Bounds on the strength of the ¹A₁ → ¹B₁ line of dichlorocarbene

Dichlorocarbene, CCl₂, lies in the yz plane, with z pointing from C along the bisector of its two equal bonds. It has C–Cl = 1.74 Å and ∠ClCCl = 109°. Ĥ is the Coulomb Hamiltonian of 16 electrons (24 more are frozen) in 11 orbitals: 5b₂² 7a₁² 6b₂² 8a₁² 2b₁² 2a₂² 7b₂² 9a₁² of Hartree–Fock (RHF) in cc-pVDZ, and the 3 virtual combinations closest to the STO-3G space. Its rounded integrals define a finite-basis problem, not the continuum one. Energies are in mEh, with totals counted from E(RHF) = −956.763 Eh. The Fock levels are 5b₂ −1128 (90% on Cl), 7a₁ −809 (61% on Cl), 6b₂ −613 (73% on Cl), 8a₁ −580 (74% on Cl), 2b₁ −552 (85% on Cl), 2a₂ −485 (100% on Cl), 7b₂ −470 (100% on Cl), 9a₁ −406 (54% on C), 3b₁ 102 (85% on C), 10a₁ 284 (54% on C) and 8b₂ 343 (62% on C). Percentages are uncertified weights of orbitals on sets of like atoms and, below, of vectors in excitations i → a of the RHF determinant (only the largest are listed). The active orbitals are then relaxed to minimize the mean energy of the two states below (CASSCF), and keep their names.

ψ₀ is the lowest of 2351 ¹A₁ states and ψ₁ the lowest of 2224 ¹B₁ states (in C₂v), ω above it. Bound T = |⟨ψ₁|Σx|ψ₀⟩|, with the sum over electrons, in bohr, and this component's oscillator strength f = ⅔ωT² (ω in Eh), given sharp floors under the next level of each symmetry. The trial pairs φ₀, φ₁ start from the determinant with RHF's occupations and its best combination of single excitations (rank 0/1), and are improved by configuration interaction up to the given excitation ranks. Bounds are rounded outwards. Widths are taken from the printed bounds; other table entries, intermediate steps and diagnostics use unrounded values.

As an exception, the bounds on f come from the printed ones on T and ω. The sines s₀ and s₁ and the margin e are rounded up, and the percentage after “at least” down.

ψ₁ is 92% 9a₁ → 3b₁. The second levels, rounded down and proved by untimed Cholesky factorizations, are β = 168 for ¹A₁ (86% 9a₁² → 3b₁²) and 190 for ¹B₁ (80% 8a₁ → 3b₁). Filling the highest eigenvalues of x in these orbitals, 0.95, 0.93, 0.22, 0, 0, 0, 0 and 0, with 16 electrons gives ‖Σx‖ ≤ 4.2.

A trial state with mean energy E and spread σ is within an angle tan θ ≤ σ/(β − E) of its target; call the resulting sines s₀ and s₁. Let t = |⟨φ₁|Σx|φ₀⟩|, and let Δ_j = √(‖Σx φ_j‖² − t²) be the size of whatever else the operator makes of φ_j. Splitting each ψ along and across its φ, Cauchy–Schwarz puts T within e = s₁Δ₀ + s₀Δ₁ + s₀s₁‖Σx‖ of t cos θ₀ cos θ₁.

At rank 4/5, tan θ₀ ≤ 21.47/(168 + 71.97) and tan θ₁ ≤ 6.825/(190 − 30.42), so s₀ = 0.0892 and s₁ = 0.0428. There t = 0.3125, Δ₀ = 1.14 (86% 7a₁ → 3b₁ and 4.2% 2a₂ → 8b₂) and Δ₁ = 0.980 (59% 7a₁ 9a₁ → 3b₁² and 16% 9a₁² → 3b₁²). So e = 0.0428×1.14 + 0.0892×0.980 + 0.0892×0.0428×4.2 ≈ 0.16, and T lies between 0.9951×0.3125 − e and 0.3125 + e, in [0.15, 0.47]. Temple's corrections σ²/(β − E) are 1.92 and 0.292, which put ω in [102.0, 104.4] about E₁ − E₀ = 102.39.
trial pair | dimensions | ms | t | Δ₀ | Δ₁ | s₀ | s₁ | T | ω | f
rank 0/1 | 1/5 | 0.6 | 0.4380 | 1.19 | 1.02 | 0.877 | 0.955 | [0, 6.0] | [−828, 639] | ≤ 16
rank 2/3 | 94/424 | 16 | 0.3247 | 1.14 | 0.980 | 0.407 | 0.439 | [0, 2.0] | [62, 147] | [0, 0.40]
rank 3/4 | 445/1194 | 270 | 0.3198 | 1.14 | 0.978 | 0.303 | 0.214 | [0, 1.2] | [92, 125] | [0, 0.12]
rank 4/5 | 1269/1944 | 1700 | 0.3125 | 1.14 | 0.980 | 0.0892 | 0.0428 | [0.15, 0.47] | [102.0, 104.4] | [0.001, 0.016]
rank 5/6 | 2031/2224 | 4000 | 0.3125 | 1.14 | 0.980 | 0.0255 | <10⁻⁷ | [0.287, 0.338] | [102.50, 102.67] | [0.0056, 0.0079]

At rank 4/5, 58% of e comes from the lower state's angle alone; the upper state is 160 below its β, and the lower one 240. At rank 5/6, where one trial state is all but exact, T's interval, of first order in the errors, is 16% of its middle wide, while ω's, of second order, is 0.17%. This space has no diffuse or outer correlating orbitals, so the real line can lie far from the model's. The starting pair gives f = 0.0123, at least 55% too high.

Varying ∠ClCCl, with new orbitals, rank 5/6 gives:
∠ClCCl | upper state | s₀ | s₁ | T | ω
90° | 92% 9a₁ → 3b₁ | 0.0214 | <10⁻⁷ | [0.302, 0.345] | [128.54, 128.67]
109° | 92% 9a₁ → 3b₁ | 0.0255 | <10⁻⁷ | [0.287, 0.338] | [102.50, 102.67]
120° | 92% 9a₁ → 3b₁ | 0.0307 | <10⁻⁷ | [0.275, 0.336] | [86.24, 86.45]
140° | 93% 9a₁ → 3b₁ | 0.0501 | <10⁻⁷ | [0.228, 0.327] | [53.50, 53.87]
160° | 92% 9a₁ → 3b₁ | 0.130 | <10⁻⁷ | [0.07, 0.34] | [18.9, 20.2]

The energy ω falls at each step from 90° to 160°.